Frustrating spins 3/2 on a 7-site fragment of the face-centred cubic lattice

All 7 sites have spin s = 3/2. H = Σ J Sᵢ·Sⱼ over 10 bonds:
J = 3 on 2–3, 3–4, 3–5, 4–7, 5–7
J = 1 on 1–2, 4–6, 5–6
J = x on 4–5, 6–7
As x rises from 0, bound the first point x* at which the ground state's total spin changes.

Bounds are rounded outwards (lower ones down, upper ones up), and the intercepts and slopes of the states' lines are rounded up. Percentages come from the printed bounds.

Write H = A + xB. For x ≤ 0, Lieb–Mattis applies to the sublattices {1,3,6,7} and {2,4,5}, of spins 4×3/2 = 6 and 3×3/2 = 9/2, so S = 3/2. Let E be the lowest energy with S = 3/2, and F that of the other 10 sectors. Certified diagonalization (0.1 s) gives, at x = 0:
S | multiplets | energy ≥ | slope ⟨B⟩ ≤
1/2 | 210 | −48.058 | 4.212
3/2 | 364 | −49.380 | 4.378
5/2 | 426 | −47.172 | 4.234
7/2 | 400 | −44.029 | 4.014
9/2 | 315 | −39.776 | 3.663
The 6 sectors left out have energy ≥ −33.550.

Split B into solvable pieces:
  S₄·S₅ ≥ −(3/2)×(3/2 + 1) = −3.75
  S₆·S₇ ≥ −(3/2)×(3/2 + 1) = −3.75
So B ≥ −3.75 − 3.75 = −7.5. By Weyl, F ≥ −48.058 − 7.5x while E's state at x = 0 gives E ≤ −49.379 + 4.378x, so x* ≥ 1.321/11.878 ≥ 0.111.

E and F are concave, so they lie above their chords and below their states' lines ⟨A⟩ + x⟨B⟩. The spin holds while one of E's lines is under F's chords, and has changed once one of F's lines is under E's chords. A coarse scan first finds the spin changed at x = 2, so start there.
x = 2: E ≥ −41.488 with line −46.113 + 2.314x, and F ≥ −41.528 (S = 1/2) with line −44.762 + 1.618x.
  −49.379 + 4.378x minus F's chord is −1.321 at 0 and 0.905 at 2, so x* ≥ 2×1.321/2.226 ≥ 1.18.
  −44.762 + 1.618x minus E's chord is 4.618 at 0 and −0.038 at 2, so x* ≤ 2×4.618/4.656 ≤ 1.99.
x = 1.5: E ≥ −43.075 with line −48.72 + 3.765x, and F ≥ −42.572 (S = 1/2) with line −46.46 + 2.594x.
  [0, 1.5] is safe: at worst, at 1.5, −43.072 < −42.572.
  −46.113 + 2.314x minus F's chord is −0.07 at 1.5 and 0.043 at 2, so x* ≥ 1.5 + 0.5×0.07/0.113 ≥ 1.80.
  −44.762 + 1.618x minus E's chord is 0.74 at 1.5 and −0.038 at 2, so x* ≤ 1.5 + 0.5×0.74/0.778 ≤ 1.98.
x = 1.9: E ≥ −41.741 with line −46.938 + 2.737x, and F ≥ −41.698 (S = 1/2) with line −45.104 + 1.794x.
  [1.5, 1.9] is safe: at worst, at 1.9, −41.737 < −41.698.
  −46.938 + 2.737x minus F's chord is −0.0397 at 1.9 and 0.064 at 2, so x* ≥ 1.9 + 0.1×0.0397/0.1037 ≥ 1.938.
  −44.762 + 1.618x minus E's chord is 0.0532 at 1.9 and −0.038 at 2, so x* ≤ 1.9 + 0.1×0.0532/0.0912 ≤ 1.959.
x = 1.97: E ≥ −41.5585 with line −46.377 + 2.446x, and F ≥ −41.5764 (S = 1/2) with line −44.8645 + 1.6692x.
  −46.377 + 2.446x minus F's chord is −0.0316 at 1.9 and 0.01802 at 1.97, so x* ≥ 1.9 + 0.07×0.0316/0.04962 ≥ 1.9445.
  −44.8645 + 1.6692x minus E's chord is 0.04798 at 1.9 and −0.017676 at 1.97, so x* ≤ 1.9 + 0.07×0.04798/0.065656 ≤ 1.9512.
x = 1.948: E ≥ −41.6134 with line −46.5618 + 2.5404x, and F ≥ −41.6136 (S = 1/2) with line −44.9397 + 1.7075x.
  −46.5618 + 2.5404x minus F's chord is −0.03704 at 1.9 and 0.0004992 at 1.948, so x* ≥ 1.9 + 0.048×0.03704/0.0375392 ≥ 1.9473.
  −44.9397 + 1.7075x minus E's chord is 0.04555 at 1.9 and −0.00009 at 1.948, so x* ≤ 1.9 + 0.048×0.04555/0.04564 ≤ 1.9480.

So 1.9473 ≤ x* ≤ 1.9480. The width is 0.036% of the lower end, and Weyl's bound reached 5.7% of that end. To first order in x, S = 1/2 would cross at (−48.058 + 49.38)/(4.378 − 4.212) ≈ 7.96. Classical spins start to cant near 1.50. Further diagonalization finds a ground state with S = 1/2 at x = 1.96, 2, 3 and 5; S = 3/2 at x = 10.